Weighted clusters for the spin-1/2 Heisenberg model in a field on the square-kagome lattice with the diameters of its octagons, J = (1, 1, 1, 1), h = 1.2

Spins 1/2 sit on the infinite square-kagome lattice with the diameters of its octagons. Its 2D cell has six sites (A1, A2, B1 to B4), and B3(0,1) is B3 shifted by (0,1) cells. Each cell's 16 bonds form four symmetry classes:
class 1, J₁ = 1: A1–B1, A1–B2, A1–B3(0,1), A1–B4(0,1), A2–B1, A2–B2(−1,0), A2–B3, A2–B4(−1,0) (making a connected net)
class 2, J₂ = 1: B1–B2, B1–B3, B2–B4, B3–B4 (making squares)
class 3, J₃ = 1: A1–A1(1,0), A2–A2(0,1) (diameters, making chains)
class 4, J₄ = 1: B1–B4(−1,1), B2–B3(1,1) (diameters, making dimers)
H = Σ J Sᵢ·Sⱼ − h Σ Sᶻᵢ counts each bond once, with h = 1.2 and ħ = 1. Bound the ground-state energy per site, e.

Bounds are rounded outwards (lower ones down, upper ones up), and the levels in the term-by-term sum down. Unless stated otherwise, gaps and percentages come from the printed numbers.

Let c₁, c₂, c₃, c₄ be the means of ⟨S·S⟩ over each class and m(A), m(B) those of ⟨Sᶻ⟩ over each letter's sites. Then e = (4/3)c₁ + (2/3)c₂ + (1/3)c₃ + (1/3)c₄ − 0.4 m(A) − 0.8 m(B). Let each bond take the field 0.2 |J| from an A site and 0.24 |J| from a B site. One bond splits by its total Sᶻ, with levels −0.25 ± √0.2504, 0.03, 0.47 in class 1; −0.75, 0.25, 0.01, 0.49 in classes 2 and 4; −0.75, 0.25, 0.05, 0.45 in class 3. Term by term, e ≥ −(4/3) × 0.7504 − (4/3) × 0.75 > −2.0006.

Any state bounds e from above. These repeat a unit along the given cell vectors, perhaps with commuting or disjoint gates on top, so that interval arithmetic can evaluate them on the infinite lattice.
optimized unit | repeated by | e ≤
24 unentangled spins | (2,0) (0,2) | −0.4943
twelve spins with 32 commuting gates exp(−iθSᶻSᶻ), one a bond, in local axes | (1,1) (1,−1) | −0.6074
one 12-site cluster | (1,1) (1,−1) | −0.5928
one 13-site and one 11-site cluster joined by three 4-site and four 3-site gates | (2,0) (0,2) | −0.6234

For Anderson's cluster bound, spread one cell's total couplings, 8 for c₁, 4 for c₂, 2 for c₃, 2 for c₄, −2.4 for m(A) and −4.8 for m(B), over the matching terms in a cluster, to make an operator W. Averaged over its symmetry copies, ⟨W⟩ = 6e in the ground state, so e ≥ λ/6 for its lowest eigenvalue λ. The weights can be tuned, and other terms added with weights that cancel over equivalent places, since neither changes that average. These are five of 37 clusters tried with tuned weights, each the best trade-off of bound and simplicity in its size range, except IV, picked as a weaker contrast:
I, a triangle with four of its ten neighbours: A1, B1, B2, A1(1,0), A1(−1,0), B3(1,1), B4(−1,1)
II, a triangle with six of its ten neighbours: A1, B1, B2, B3(0,1), B4(0,1), A1(1,0), A1(−1,0), B3(1,1), B4(−1,1)
III, a triangle with eight of its ten neighbours and one further site: A1, B1, B2, B3, B4, A1(0,−1), B3(0,1), B4(0,1), A1(1,0), A1(−1,0), B3(1,1), B4(−1,1)
IV, a square with eight of its twelve neighbours: A1, B1, B4(−1,1), A1(−1,0), B2(−1,0), B3(0,1), A2, A2(0,1), B1(−1,0), B4(0,1), B3, B2(−1,1)
V, a triangle with its ten neighbours and one further site: A1, B1, B2, B3, B4, A1(0,−1), A2, A2(1,0), B3(0,1), B4(0,1), A1(1,0), A1(−1,0), B3(1,1), B4(−1,1)

The table has certified lower bounds on e, with the number of free weights in brackets. The gap is from a row's best bound to the best trial state's energy, relative to that energy's magnitude, 0.6234.
cluster | sites | bonds by class | equal weights | tuned weights | added pair terms | added three-site terms | gap | seconds
I | 7 | 4+1+2+2 | −1.1386 | −0.8249 (3) | −0.8217 (7) | −0.8079 (15) | 30% | 0.5
II | 9 | 6+2+2+2 | −0.9723 | −0.7981 (6) | −0.7940 (20) | −0.7843 (64) | 26% | 2
III | 12 | 8+5+2+2 | −0.9228 | −0.7671 (11) | −0.7507 (37) | −0.7404 (117) | 19% | 36
IV | 12 | 12+4+2+2 | −0.8854 | −0.8336 (3) | −0.8296 (9) | −0.8245 (33) | 32% | 6
V | 14 | 12+5+2+2 | −0.8655 | −0.7405 (14) | −0.7280 (62) | not run | 17% | 35
On V, tuned weights close 52% of the gap from −0.8655 and added pair terms 5.2%. The 9 sites of II beat the 12 of IV by 0.0402.

Number the sites of III from 1 to 12. Each row's terms share its weight evenly.
for | terms | equal weight | mean in a ground state of that W | tuned weight
c₁ | 1–2, 1–3 | 2 | −0.231 | 5.11
c₁ | 1–7, 1–8 | 2 | −0.320 | 2.56
c₁ | 4–6, 5–6 | 2 | −0.449 | 0.19
c₁ | 9–11, 10–12 | 2 | −0.358 | 0.14
c₂ | 2–3 | 0.8 | 0.011 | 2.41
c₂ | 2–4, 3–5 | 1.6 | −0.156 | 0.85
c₂ | 4–5 | 0.8 | 0.193 | 0.12
c₂ | 7–8 | 0.8 | 0.250 | 0.62
c₃ | 1–9, 1–10 | 2 | −0.329 | 2
c₄ | 2–12, 3–11 | 2 | −0.537 | 2
m(A) | 1 | −0.6 | −0.252 | −1.87
m(A) | 6 | −0.6 | −0.024 | −0.03
m(A) | 9, 10 | −1.2 | 0.329 | −0.5
m(B) | 2, 3 | −1.2 | 0.176 | −3.21
m(B) | 4, 5 | −1.2 | 0.239 | −0.25
m(B) | 7, 8 | −1.2 | 0.455 | −0.34
m(B) | 11, 12 | −1.2 | −0.062 | −1
Equal weights let m(B) be −0.062 on site 11 but 0.455 on the equivalent site 7. Tuning gives these two terms the weights −0.50 and −0.17, and both means become 0.108 in a mixture of the tuned W's lowest states. For total Sᶻ = 0, 1, 2, 3, 4, W's lowest levels are −4.5994, −4.6027, −4.6030, −4.5686, −4.3479, and no other sector goes below the least of them. With these rounded weights, interval Cholesky factorization proves W ≥ −4.6031, so e ≥ −0.7672. The table's −0.7671 comes from a separate certificate, with the weights tuned to seven decimals.

That optimum still tells apart operators that the lattice makes equivalent. Added terms equalize the sets (a), (b) and (c) in turn, each the best of up to four tried, using three of the 26 further free weights.
set | added terms | mean just before its turn | weight
(a) | SˣSˣ + SʸSʸ on 2–11, 3–12 | 0.083 | −0.738
(a) | SˣSˣ + SʸSʸ on 4–12, 5–11 | 0.211 | 0.738
(b) | Sᶻ₂Sᶻ₇, Sᶻ₃Sᶻ₈ | 0.037 | 0.152
(b) | Sᶻ₇Sᶻ₁₂, Sᶻ₈Sᶻ₁₁ | −0.033 | −0.152
(c) | Sᶻ₄Sᶻ₇, Sᶻ₅Sᶻ₈ | 0.019 | 0.078
(c) | Sᶻ₇Sᶻ₁₁, Sᶻ₈Sᶻ₁₂ | −0.040 | −0.078
The 17 earlier weights are now 5.248, 2.451, 0.059, 0.242, 2.25, 1.126, 0.065, 0.559, 2, 2, −1.876, −0.004, −0.52, −3.222, −0.316, −0.242, −1.02. With this rounding, W ≥ −4.5334, so e ≥ −0.7556, a gain of 0.0116. With unrounded weights, the three steps bring 92%, 4% and 4% of the gain. The table's −0.7507 comes from a separate certificate, with all 37 free weights tuned to seven decimals.

The best lower bound is the table's entry for V with added pair terms, whose certificate isn't printed. So −0.7280 ≤ e ≤ −0.6234, which is 0.1291 to 0.2337 below the unentangled state's −0.4943.
uncertified mean | optimum of cluster V | best trial state | difference × coefficient in e
c₁ | −0.1612 | −0.1479 | 0.0177
c₂ | −0.2139 | −0.1450 | 0.0459
c₃ | −0.3542 | −0.3033 | 0.0170
c₄ | −0.4048 | −0.2960 | 0.0363
m(A) | 0.0964 | 0.0542 | 0.0169
m(B) | 0.0986 | 0.1352 | −0.0293
The last column adds up to 0.1045, which differs from cluster V's gap of 0.1046 owing to rounding.

Retuning cluster III, without added terms, at other values of h gives these bounds, beside some of its uncertified means:
h | e ≥ | m(A) | m(B)
0.45 | −0.7153 | 0.04 | 0.03
0.7 | −0.7266 | 0.06 | 0.06
0.95 | −0.7437 | 0.08 | 0.08
1.45 | −0.7963 | 0.10 | 0.14
1.7 | −0.8301 | 0.11 | 0.16
2.2 | −0.9121 | 0.11 | 0.23
Used as a trial state at another h, the original ground state has energy e + (−(1/3)m(A) − (2/3)m(B))(h − 1.2), which can't be below that row's bound. Since e ≤ −0.6234, h = 2.2 gives (1/3)m(A) + (2/3)m(B) ≤ (−0.9121 + 0.6234)/(−1) ≤ 0.289 and h = 0.45 gives (1/3)m(A) + (2/3)m(B) ≥ (−0.7153 + 0.6234)/0.75 ≥ −0.123.